Local energies of the spin-(½, 1) Ising bond-alternating chain with single-ion anisotropy and a field along x

Each cell n ∈ ℤ has spins aₙ and bₙ of lengths ½ and 1 (ħ = 1), and

H = Σₙ [aᶻₙbᶻₙ + 0.5 bᶻₙaᶻₙ₊₁ + (bᶻₙ)² − 0.25 (aˣₙ + bˣₙ)].

Bound the ground-state energy per cell, e, by Barta's inequality with Jastrow functions.

Bounds are rounded outwards (lower ones down, upper ones and ⟨H⟩ up). Gaps come from the printed bounds.

No off-diagonal element in the z basis is positive. The ground state is then nonnegative, so for any ψ > 0, e is an average of the local energy Hψ/ψ per cell over configurations, and at least its minimum. For spins of length s and z component m, put ψ = φ Π √binomial(2s, s + m). A step from m to m ± 1 then contributes s ∓ m in place of a square root. A pattern lists the sites in the order a₁, b₁, a₂, … and repeats. In patterns, +, 0 and − are m = 1, 0 and −1.

For φ = 1 the local energy is 1.375 on ↑+, −0.375 on ↑0, −0.125 on ↑−, 0.5 on ↑+↑0 and −0.25 on ↑0↑−, and a search of all patterns finds nothing lower than −0.375.

For φ = Πₙ u^((bᶻₙ)²), lowering aᶻₙ multiplies φ by 1; lowering bᶻₙ, by u^(−2bᶻₙ + 1) (with the values before the move).

pattern | local energy | at u = 5/8
↑+ | 1.625 − 0.25u⁻¹ | 1.2250
↑0 | −0.125 − 0.25u | −0.28125
↑− | 0.125 − 0.25u⁻¹ | −0.2750
↑+↑0 | 0.75 − 0.125(u⁻¹ + u) | 0.4719
↑0↑− | −0.125(u⁻¹ + u) | −0.2781

Each piece of the local energy depends on at most two consecutive spins, so a configuration is a path through overlapping words, and the lowest is a cycle. The table shows a few, including the lowest from a search of them all, the pattern ↑0, so e ≥ −0.28125.

For φ = Πₙ u^(2 aᶻₙbᶻₙ) v^((bᶻₙ)²) w^(2 bᶻₙaᶻₙ₊₁), lowering aᶻₙ multiplies φ by u^(−2bᶻₙ) w^(−2bᶻₙ₋₁); lowering bᶻₙ, by u^(−2aᶻₙ) v^(−2bᶻₙ + 1) w^(−2aᶻₙ₊₁).

pattern | local energy | at u = 8/11, v = 5/16, w = 11/15
↑+ | 1.75 − 0.125u⁻²w⁻² − 0.25u⁻¹v⁻¹w⁻¹ | −0.1895
↑0 | −0.125 − 0.125(u⁻¹vw⁻¹ + uvw) | −0.2191
↑− | 0.25 − 0.25uv⁻¹w − 0.125u²w² | −0.2122
↑+↑0 | 0.875 − 0.0625(u⁻² + u⁻¹vw⁻¹ + w⁻² + uvw) − 0.125u⁻¹v⁻¹w⁻¹ | −0.1564
↑0↑−↓0↓+ | 0.375 − 0.0625(u⁻¹vw⁻¹ + w⁻² + uvw + u²) − 0.125uv⁻¹w⁻¹ | −0.2180

With words of three spins, the search finds no cycle below the pattern ↑0, so e ≥ −0.2191.

A matrix-product state of bond dimension 8 gives e ≤ −0.20199. Each row below optimizes one factor for every product of z components of its type and of even degree. Distances count places in the order above. The factors printed above were simplified, so a row of the same type can do better. A gap is the distance to −0.20199 as a fraction of that bound's depth below the infinite-temperature energy of 2/3.

products | factors | e ≥ | gap | some lowest patterns | ⟨H⟩ in ψ | time
one site | 1 | −0.280 | 9.0% | ↓+, ↓0 | −0.072 | 0.01 s
pairs, distance ≤ 1 | 3 | −0.218 | 1.8% | ↑+, ↑0, ↓+ | −0.1991 | 0.01 s
pairs, distance ≤ 2 | 5 | −0.2070 | 0.58% | ↑0, ↓+, ↓0 | −0.20116 | 0.01 s
pairs, distance ≤ 3 | 7 | −0.2068 | 0.55% | ↑0, ↓+, ↓0 | −0.20102 | 0.06 s
pairs, distance ≤ 4 | 9 | −0.2065 | 0.52% | ↑0, ↑−, ↓+ | −0.20107 | 0.1 s
pairs, distance ≤ 5 | 11 | −0.2065 | 0.52% | ↑0, ↑−, ↓+ | not computed | 0.6 s
degree ≤ 4, distance ≤ 2 | 9 | −0.2032 | 0.14% | ↑0, ↑−, ↓+ | −0.20197 | 0.07 s
degree ≤ 4, distance ≤ 3 | 19 | −0.20281 | 0.094% | ↑0, ↑−, ↓+ | −0.20199 | 0.5 s

So local energies and that state give −0.20281 ≤ e ≤ −0.20199. The lower bound comes from the optimized factors of the row “degree ≤ 4, distance ≤ 3”, by a separate certificate that is not printed. For comparison, locally translation-invariant density matrices on five spins give e ≥ −0.20216 (0.09 s), a gap of 0.00017, which is 4.8 times narrower than the 0.00082 of local energies. Altogether, with those density matrices, −0.20216 ≤ e ≤ −0.20199.